Frustrating spins 1/2 on an 8-site fragment of the triangular lattice

All 8 sites have spin s = 1/2. H = Σ J Sᵢ·Sⱼ over 11 bonds:
J = 1 on 1–3, 2–5, 3–5, 4–5, 5–6, 5–7, 7–8
J = x on 2–3, 2–4, 4–6, 6–7
As x rises from 0, bound the first point x* at which the ground state's total spin changes.

Bounds are rounded outwards (lower ones down, upper ones up), and the intercepts and slopes of the states' lines are rounded up. Percentages come from the printed bounds.

Write H = A + xB. For x ≤ 0, Lieb–Mattis applies to the sublattices {1,5,8} and {2,3,4,6,7}, of spins 3×1/2 = 3/2 and 5×1/2 = 5/2, so S = 1. Let E be the lowest energy with S = 1, and F that of the other 4 sectors. Certified diagonalization (<0.1 s) gives, at x = 0:
S | multiplets | energy ≥ | slope ⟨B⟩ ≤
0 | 14 | −2.475 | −0.767
1 | 28 | −2.941 | 0.758
2 | 20 | −2.201 | 0.863
3 | 7 | −1.301 | 0.998
4 | 1 | 1.749 | 1.001

Split B into solvable pieces, with S(…) summing spins:
  S₂·S(3,4) ≥ −(1/2)×(1 + 1) = −1; likewise S₆·S(4,7)
So B ≥ −2×1 = −2. By Weyl, F ≥ −2.475 − 2x while E's state at x = 0 gives E ≤ −2.94 + 0.758x, so x* ≥ 0.465/2.758 ≥ 0.168.

E and F are concave, so they lie above their chords and below their states' lines ⟨A⟩ + x⟨B⟩. The spin holds while one of E's lines is under F's chords, and has changed once one of F's lines is under E's chords. A coarse scan first finds the spin changed at x = 0.5, so start there.
x = 0.5: E ≥ −2.646 with line −2.737 + 0.185x, and F ≥ −2.897 (S = 0) with line −2.443 − 0.904x.
  −2.94 + 0.758x minus F's chord is −0.465 at 0 and 0.336 at 0.5, so x* ≥ 0.5×0.465/0.801 ≥ 0.290.
  −2.443 − 0.904x minus E's chord is 0.498 at 0 and −0.249 at 0.5, so x* ≤ 0.5×0.498/0.747 ≤ 0.334.
x = 0.3: E ≥ −2.734 with line −2.911 + 0.594x, and F ≥ −2.72 (S = 0) with line −2.462 − 0.858x.
  [0, 0.3] is safe: at worst, at 0.3, −2.732 < −2.720.
  −2.911 + 0.594x minus F's chord is −0.0128 at 0.3 and 0.283 at 0.5, so x* ≥ 0.3 + 0.2×0.0128/0.2958 ≥ 0.3086.
  −2.462 − 0.858x minus E's chord is 0.0146 at 0.3 and −0.245 at 0.5, so x* ≤ 0.3 + 0.2×0.0146/0.2596 ≤ 0.3113.
x = 0.313: E ≥ −2.7262 with line −2.908 + 0.581x, and F ≥ −2.731 (S = 0) with line −2.4612 − 0.8617x.
  −2.908 + 0.581x minus F's chord is −0.0137 at 0.3 and 0.004853 at 0.313, so x* ≥ 0.3 + 0.013×0.0137/0.018553 ≥ 0.3095.
  −2.4612 − 0.8617x minus E's chord is 0.01429 at 0.3 and −0.0047121 at 0.313, so x* ≤ 0.3 + 0.013×0.01429/0.0190021 ≤ 0.3098.

So 0.3095 ≤ x* ≤ 0.3098. The width is 0.097% of the lower end, and Weyl's bound reached 54% of that end. To first order in x, S = 0 would cross at (−2.475 + 2.941)/(0.758 + 0.767) ≈ 0.306. Classical spins start to cant near 0.276. Further diagonalization finds a ground state with S = 0 at x = 0.311, 0.5 and 1; S = 1 at x = 1.5, 2, 3, 5 and 10.